Ground state of a quantum graph with two independent loops and three Dirichlet ends

The wires are AB, AD, BC, BF, CF, DE, DF, FG, AO, CO, DO of length 1. On each, the Hamiltonian is −d²/dx². At an end marked O, ψ = 0. At the vertices A to G, ψ is continuous and its outgoing slopes add up to zero. Bound the lowest level λ₁.

Bounds are rounded outwards (lower ones down, upper ones up), and the tabulated energies are rounded up. Gaps come from the printed bounds.

The total length is 11, and cutting DE or FG would isolate a part from O, so rearrangement onto an interval with one free end gives λ₁ ≥ π²/484 ≥ 0.0203.

The torsion function w solves −w″ = 1. Its vertex values, named after the vertices, obey Σ(own − neighbour's)/ℓ = Σℓ/2, summed over a vertex's wires, of lengths ℓ:

6A − 2B − 2D = 3
−2A + 6B − 2C − 2F = 3
−2B + 6C − 2F = 3
−A + 4D − E − F = 2
−2D + 2E = 1
−B − C − D + 4F − G = 2
−2F + 2G = 1

So (A, B, C, D, E, F, G) = (88, 121, 99, 98, 113, 131, 146)/30.

wire | ℓ | w, with x from the first end | maximum | ∫w | ∫w²
AB | 1 | 44/15 + 8x/5 − x²/2 | 121/30 at B | 107/30 | 12.823
AD | 1 | 44/15 + 5x/6 − x²/2 | 3.281 at x = 5/6 | 3.183 | 10.144
BC | 1 | 121/30 − 7x/30 − x²/2 | 121/30 at B | 15/4 | 14.109
BF | 1 | 121/30 + 5x/6 − x²/2 | 4.381 at x = 5/6 | 4.283 | 18.358
CF | 1 | 33/10 + 47x/30 − x²/2 | 131/30 at F | 47/12 | 15.436
DE | 1 | 49/15 + x − x²/2 | 113/30 at E | 18/5 | 12.982
DF | 1 | 49/15 + 8x/5 − x²/2 | 131/30 at F | 39/10 | 15.312
FG | 1 | 131/30 + x − x²/2 | 73/15 at G | 47/10 | 22.112
AO | 1 | 44/15 − 73x/30 − x²/2 | 44/15 at A | 31/20 | 3.121
CO | 1 | 33/10 − 14x/5 − x²/2 | 33/10 at C | 26/15 | 3.913
DO | 1 | 49/15 − 83x/30 − x²/2 | 49/15 at D | 1.717 | 3.838

For a positive function, the least value of −w″/w is a lower bound (Barta), so λ₁ ≥ 1/max w ≥ 0.2054. As a trial state, w gives λ₁ ≤ ∫w/∫w² ≈ 35.900/132.15, at most 0.2717.

A bound on λ₂ comes from the trace of the Green function. Between vertices it is the inverse R of the conductance matrix, and 15R has the lower triangle

A: 8
B: 5 11
C: 3 6 9
D: 4 4 3 8
E: 4 4 3 8 23
F: 4 7 6 5 5 11
G: 4 7 6 5 5 11 26

Setting ψ = 0 at all vertices lowers no level, and reduces Σ1/λₙ by T = Σℓ(Rᵤᵤ + Rᵤᵥ + Rᵥᵥ)/3 = (24 + 20 + 26 + 29 + 26 + 39 + 24 + 48 + 8 + 9 + 8)/45 = 29/5. It leaves the lowest levels π² and π². So 1/λ₁ ≤ T + 1/π², or λ₁ ≥ 0.1694, and 1/λ₂ ≤ T + 2/π² − 1/0.2717, or λ₂ ≥ 0.43.

The energy of w is 35.900/132.15 ≈ 0.27166, and its variance is 11/132.15 − 0.27166² ≈ 0.00944. Temple's bound is 0.27166 − 0.00944/(0.43 − 0.27166), so λ₁ ≥ 0.2120, above Barta's 0.2054. Each further step solves −v″ = w and replaces w by v. The table gives its energy and variance, and Temple's bound both with λ₂ ≥ 0.43 and with λ₂ ≥ 1.1, which an exact count of levels proves.

step | upper | variance | lower, with 0.43 | with 1.1 | smaller gap/upper | time so far
1 | 0.27167 | 0.00944 | 0.2120 | 0.2602 | 4.2% | <1 ms
2 | 0.26951593 | 7.14×10⁻⁵ | 0.269071 | 0.269429 | 0.032% | 3 ms
3 | 0.26945487 | 2.87×10⁻⁶ | 0.2694369 | 0.2694514 | 0.0013% | 4 ms
4 | 0.269451961 | 1.45×10⁻⁷ | 0.26945105 | 0.26945178 | 6.7×10⁻⁵% | 5 ms